Delsarte–Yudin and Cohn–Woo three-point bounds for 37 particles on the sphere S³ with the Yukawa repulsion exp(−1.5r)/r

N = 37 classical particles lie on the unit sphere in ℝ⁴, and r is the chord between two. The energy E sums exp(−1.5r)/r over all 666 pairs, and E₀ is its minimum.

Bounds are rounded outwards (lower ones down, upper ones up). The percentages that pairs and triples leave or close come from the printed bounds, and shares of the slack are rounded so that they add up.

Write exp(−1.5r)/r as f(t), with t = x·y = 1 − r²/2. The zonal polynomials of S³ are P₁ = t, P₂ = (4t² − 1)/3, P₃ = 2t³ − t, P₄ = (16t⁴ − 12t² + 1)/5, P₅ = (16t⁵ − 16t³ + 3t)/3, P₆ = (64t⁶ − 80t⁴ + 24t² − 1)/7, … By the addition theorem, each structure factor S_k = 1 + (2/37) Σ_pairs P_k(t) is a sum of squares. For h = Σ c_k P_k,
E = 684.5 c₀ − 18.5 h(1) + Σ_pairs (f − h) + 18.5 Σ_(k≥1) c_k S_k,
so E₀ ≥ 684.5 c₀ − 18.5 h(1) if h ≤ f and c₁, c₂, … ≥ 0.

Where should h touch f? The uniform moments are ⟨t^j⟩ = 0, 1/4, 0, 1/8, 0, 5/64, 0, … If S₁ to S_m vanished, a particle's 36 partners would have Σ t^j = 37⟨t^j⟩ − 1 = −1, 33/4, −1, 29/8, −1, 121/64, −1, … up to j = m. Rule m, the Gauss or Radau quadrature for these sums, puts w partners at each root t of a polynomial. As f's derivatives are nonnegative, its Hermite interpolant there is an h ≤ f. Each has c_k ≥ 0, and proves E₀ ≥ 18.5 Σ w f. The last column is the rule's own 1 + Σ w P_(m+1)(t), which no real configuration can make negative. All entries are calculated from the unrounded t and w.
m | polynomial | t (w) | f(t) | lower bound | S_(m+1)
1 | 36t + 1 | −1/36 (36) | 0.08120 | 54.0 | −11
2 | (t + 1)(140t − 29) | −1 (7.01), 0.207 (28.99) | 0.02489, 0.1201 | 67.6 | −11
3 | 128t² + 12t − 29 | −0.525 (17.28), 0.431 (18.72) | 0.04169, 0.1894 | 78.92 | −5.3
4 | (t + 1)(174t² − 34t − 29) | −1 (2.38), −0.322 (19.08), 0.517 (14.54) | 0.02489, 0.05365, 0.2332 | 82.76 | −4.8
5 | 46t³ + 12t² − 19t − 2 | −0.740 (7.85), −0.101 (16.92), 0.580 (11.24) | 0.03266, 0.07273, 0.2761 | 84.890 | −1.6
6 | (t + 1)(272t³ + 18t² − 102t − 3) | −1 (0.84), −0.632 (9.32), −0.029 (15.46), 0.595 (10.39) | 0.02489, 0.03683, 0.08101, 0.2881 | 85.259 | 1.0
At m = 7, 112t⁴ + 160t³ − 24t² − 60t − 3 has a root outside (−1, 1). Rule 6 has S₈ = 6.0, S₉ = −0.80, S₁₀ = −0.73, S₁₁ = 0.49, S₁₂ = 1.7. Imposing S_k ≥ 0 up to k = 22 gives 85.320.

For an explicit h of degree 5, round the nodes to −0.7, −0.7, −0.1, −0.1, 0.6, 0.6 (doubled where h is tangent). Calculated unrounded and shown to 6 decimals, f's divided differences are
order 0: 0.034124, 0.034124, 0.072869, 0.072869, 0.292272, 0.292272
order 1: 0.037796, 0.064575, 0.106815, 0.313433, 0.855496
order 2: 0.044632, 0.0704, 0.295169, 0.774376
order 3: 0.042946, 0.172899, 0.684582
order 4: 0.099964, 0.393602
order 5: 0.225876
h = 0.034124 + 0.037796(t + 0.7) + 0.044632(t + 0.7)² + 0.042946(t + 0.7)²(t + 0.1) + 0.099964(t + 0.7)²(t + 0.1)² + 0.225876(t + 0.7)²(t + 0.1)²(t − 0.6)
= 0.084381 + 0.124461t + 0.106611t² + 0.162231t³ + 0.32584t⁴ + 0.225876t⁵
= 0.151764 + 0.276162 P₁ + 0.263243 P₂ + 0.194053 P₃ + 0.101825 P₄ + 0.042352 P₅.
Here f − h = (t + 0.7)²(t + 0.1)²(t − 0.6)² f⁽⁶⁾(ξ)/720 ≥ 0, h(1) = 1.029399 and E₀ ≥ 84.83.

Could real particles follow rule 6? Call its shells A, B, C, D. The polynomials ℓ_a = Σ ℓ_ak P_k that are 1 on shell a and 0 on the others are −0.0097 − 0.2194 P₁ − 0.0871 P₂ − 0.8774 P₃, 0.3347 − 0.3058 P₁ + 1.1966 P₂ + 1.8372 P₃, 0.32 − 0.4401 P₁ − 2.129 P₂ − 1.3689 P₃, 0.355 + 0.9653 P₁ + 1.0194 P₂ + 0.4091 P₃. Sums of their products would be uniform averages, so a pair in shell c, at t, would carry 37 Σ ℓ_ak ℓ_bk P_k(t)/n_k − ℓ_a(1)δ_bc − ℓ_b(1)δ_ac triangles with the other sides a and b, where n_k = 1, 4, 9, 16 counts harmonics. The table uses the unrounded t and ℓ, and takes each triangle on one of its sides.
ab on c | Gram determinant | count
AA on A | −4 | 0.196
AB on A | −2.663 | −0.504
AC on A | −1.06 | 0.595
AD on A | −0.164 | −0.452
BB on A | −1.597 | 1.362
BC on A | −0.437 | −1.94
BD on A | −0.001 | 10.404
CC on A | −0.003 | 16.296
CD on A | −0.32 | 0.505
DD on A | −1.417 | −0.072
BB on B | −0.703 | −0.361
BC on B | 0.177 | 3.968
BD on B | 0.322 | 4.593
CC on B | 0.598 | 6.917
CD on B | 0.268 | 4.744
DD on B | −0.555 | 0.115
CC on C | 0.997 | 4.908
CD on C | 0.645 | 4.495
DD on C | 0.27 | 3.002
DD on D | 0.359 | 4.82
The count is negative for AB on A, AD on A, BC on A, DD on A and BB on B. The count is positive, although a negative determinant forbids the triangle, for AA on A, AC on A, BB on A, BD on A, CC on A, CD on A and DD on B.

For three distinct particles x, y, z let u = x·y, v = x·z, p = y·z − uv and q = (1 − u²)(1 − v²). The zonal polynomials of the azimuths about x become Q₀ = 1, Q₁ = p, Q₂ = (3p² − q)/2, Q₃ = (5p³ − 3pq)/2, Q₄ = (35p⁴ − 30p²q + 3q²)/8, Q₅ = (63p⁵ − 70p³q + 15pq²)/8, … Averaged over triples, M_k[i, j] = 35⟨u^i v^j Q_k⟩ + ⟨u^(i+j) (1 − u²)^k⟩ is positive semidefinite, by the same addition theorem, and the Gram determinant requires q ≥ p². A semidefinite program adds this up to total degree D, and interval arithmetic verifies its bound.
D | moments | nearest shells t (w) with w > 0.06, uncertified | lower bound | seconds
12 | 101 | …, −0.66 (7.8), −0.45 (0.2), −0.25 (5.2), 0.03 (11.8), 0.6 (10.1) | no gain | 1.5
14 | 146 | …, −0.28 (4), −0.01 (10.6), 0.12 (2.5), 0.59 (7), 0.62 (3.1) | 85.352 | 5.0
16 | 203 | …, −0.48 (2.5), −0.19 (6.2), 0.06 (9.9), 0.4 (0.4), 0.6 (9.7) | 85.400 | 20

The best of 1000 numerical descents has, numerically, 10 kinds of site, with t from −0.998 to 0.676. Its verified energy gives 85.400 ≤ E₀ ≤ 85.570. Random positions average 123.49, so the correlation energy (the amount that the upper bound saves) is 37.92. Pairs alone leave 0.66% of the correlation energy. Triples close 0% of that at D = 12, 12.8% at D = 14 and 32.0% at D = 16, leaving 0.45%.

At D = 16 the gain over pairs (uncertified) falls to 94% without M₀, 29% without M₁, 54% without M₂, 41% without M₃, 89% without M₄ and 92% without M₅. It stays above 95% without q ≥ p². These tests don't cover the other constraints. S₁ to S₁₀ are 0, 0.00080, 0, 0.00094, 0, 0.058, 1.8, 3.9, 0.60, 0 in the relaxed optimum (where 0 means under 10⁻⁴) and 2.1×10⁻⁷, 0.00031, 0.00052, 0.0063, 0.00068, 0.091, 2.3, 2.9, 0.71, 0.20 in the trial. On the trial, the certificate's slack comes from penalized triangles (60%), M₂ (9%), M₃ (8%), M₄ (7%), the S_k (7%) and smaller terms (9%). No pair's slack can exceed the gap, so interval bounds on it show that a ground state has every r ≥ 0.36.